The scattering length of the potential e^(−r) + 2e^(−4r) in the s wave, bounded by its Born series

In the continuum in three dimensions, H = −∇² + g v(r) (ħ = 1, mass ½), with v(r) = e^(−r) + 2e^(−4r). At zero energy and ℓ = 0 the radial function R approaches 1 − a/r. How tightly do N Born terms confine a at g = 15 and g = −1.07, and what changes with v multiplied by e^(−r)?

Bounds are rounded outwards (lower ones down, upper ones up), as is the limit on the eigenvalues x, but coefficients in formulas go to the nearest. Percentages, except shares of μ, come from the printed numbers.

Expand r R = Σ(−g)ⁿfₙ from the free solution f₀ = r. Later orders are bounded and solve −fₙ₊₁″ = v fₙ with fₙ₊₁(0) = 0. Then a = m₀g − m₁g² + m₂g³ − …, with mₙ = fₙ₊₁(∞).

v f₀ = r e^(−r) + 2r e^(−4r)
f₁ = 33/16 − (2 + r)e^(−r) − (1/16 + r/8)e^(−4r)
m₀ = 33/16 = 2.0625
v f₁ = 33e^(−r)/16 − (2 + r)e^(−2r) + 33e^(−4r)/8 − (65/16 + 17r/8)e^(−5r) − (1/8 + r/4)e^(−8r)
f₂ = 175473/128000 − 33e^(−r)/16 + (3/4 + r/4)e^(−2r) − 33e^(−4r)/128 + (393/2000 + 17r/200)e^(−5r) + (3/1024 + r/256)e^(−8r)
m₁ = 175473/128000 ≈ 1.370883
v f₂ = 175473e^(−r)/128000 − 33e^(−2r)/16 + (3/4 + r/4)e^(−3r) + 175473e^(−4r)/64000 − 561e^(−5r)/128 + (3393/2000 + 117r/200)e^(−6r) − 33e^(−8r)/64 + (50679/128000 + 1113r/6400)e^(−9r) + (3/512 + r/128)e^(−12r)
f₃ = 12479639/12441600 − 175473e^(−r)/128000 + 33e^(−2r)/64 − (11/108 + r/36)e^(−3r) − 175473e^(−4r)/1024000 + 561e^(−5r)/3200 − (1261/24000 + 13r/800)e^(−6r) + 33e^(−8r)/4096 − (166877/31104000 + 371r/172800)e^(−9r) − (11/221184 + r/18432)e^(−12r)
m₂ = 12479639/12441600 ≈ 1.003057
m₃ ≈ 0.7450622, m₄ ≈ 0.5550275, m₅ ≈ 0.4137078, m₆ ≈ 0.3084088

These are moments of a positive measure μ on the eigenvalues x of the Birman–Schwinger kernel K = √v (−∇²)⁻¹ √v, and a = ∫ g dμ/(1 + gx). Here Tr K = 9/8 = 1.125 and Tr K² = 1881/3200 ≈ 0.58781, which exceeds each x², so 0 < x < 1/1.3. For g > −1.3, Jensen's inequality for dμ shows that (33g/16)/(1 + 58491g/88000) is below a for repulsion and above it for attraction. For x dμ it gives a ≤ 33g/16 − (175473g²/128000)/(1 + 0.731687g). For (1 − 1.3x)dμ, whose mean is (m₁ − 1.3m₂)/(m₀ − 1.3m₁) ≈ 0.238657, it gives a ≥ 0.406458g/(1 + 0.238657g) + 1.65604g/(1 + 10g/13). With m₀m₂ − m₁² ≈ 0.18949, m₀m₃ − m₁m₂ ≈ 0.16162 and m₁m₃ − m₂² ≈ 0.015269, the two-point Gauss rule sharpens the first formula to (33g/16 + 0.388266g²)/(1 + 0.852921g + 0.0805803g²). Decimals are shown rounded, while these formulas, the Born sums and the bounds use unrounded ones. The tables use such rules for N moments, fixing nodes at the ends of the range as needed (Radau, Lobatto), and gaps are relative to a as found by direct integration.

At g = 15 the series diverges, its radius being below m₀/m₁ ≈ 1.505:
N | Born sum | lower | upper | gap
1 | 30.94 | 2.46 | 31.0 | 739%
2 | −277.5 | 2.82 | 6.34 | 91%
3 | 3108 | 3.31 | 5.19 | 49%
4 | −34610 | 3.70 | 4.76 | 27%
5 | 386900 | 3.72 | 3.941 | 5.7%
6 | −4326000 | 3.852 | 3.930 | 2.0%
7 | 4.837×10⁷ | 3.8533 | 3.8656 | 0.32%
Direct integration (uncertified) gives 3.8626, so the upper bound has 85% of the slack at N = 4.

At g = −1.07 the sector has no bound state, since 1.07 < 1.3:
N | Born sum | lower | upper | gap
1 | −2.207 | −12.48 | −2.20 | 105%
2 | −3.776 | −11.08 | −7.64 | 35%
3 | −5.005 | −10.60 | −9.43 | 12%
4 | −5.982 | −10.29 | −9.810 | 4.9%
5 | −6.760 | −9.894 | −9.82797 | 0.67%
6 | −7.381 | −9.8331 | −9.828944 | 0.042%
7 | −7.876 | −9.829064 | −9.82896620 | 0.0010%
Direct integration (uncertified) gives −9.82896682, so the four-term sum misses by 39% and the Gauss rule by 0.19%.

With v multiplied by e^(−r):
v f₀ = r e^(−2r) + 2r e^(−5r)
f₁ = 141/500 − (1/4 + r/4)e^(−2r) − (4/125 + 2r/25)e^(−5r)
m₀ = 141/500 = 0.282
v f₁ = 141e^(−2r)/500 − (1/4 + r/4)e^(−4r) + 141e^(−5r)/250 − (133/250 + 29r/50)e^(−7r) − (8/125 + 4r/25)e^(−10r)
f₂ = 1493379/27440000 − 141e^(−2r)/2000 + (3/128 + r/64)e^(−4r) − 141e^(−5r)/6250 + (1221/85750 + 29r/2450)e^(−7r) + (3/3125 + r/625)e^(−10r)
m₁ = 1493379/27440000 ≈ 0.05442343
m₂ ≈ 0.01167686, m₃ ≈ 0.002548170
Now Tr K = 33/100 = 0.33 and Tr K² = 49761/980000 ≈ 0.050777, so 0 < x < 1/4.4. For g > −4.4, 0.0620977g/(1 + 0.0715911g) + 0.219902g/(1 + 5g/22) ≤ a ≤ 141g/500 − 0.0544234g²/(1 + 0.214556g). At g = 15 that is 1.197 ≤ a ≤ 1.328, around the integrated 1.2523, a gap of 10% instead of 49%. The Gauss rule (141g/500 + 0.0163736g²)/(1 + 0.251053g + 0.00704369g²) gives a ≥ 1.2461. Numerically, the largest x is 1/4.564 instead of 1/1.341, and its share of μ 86% instead of 87%.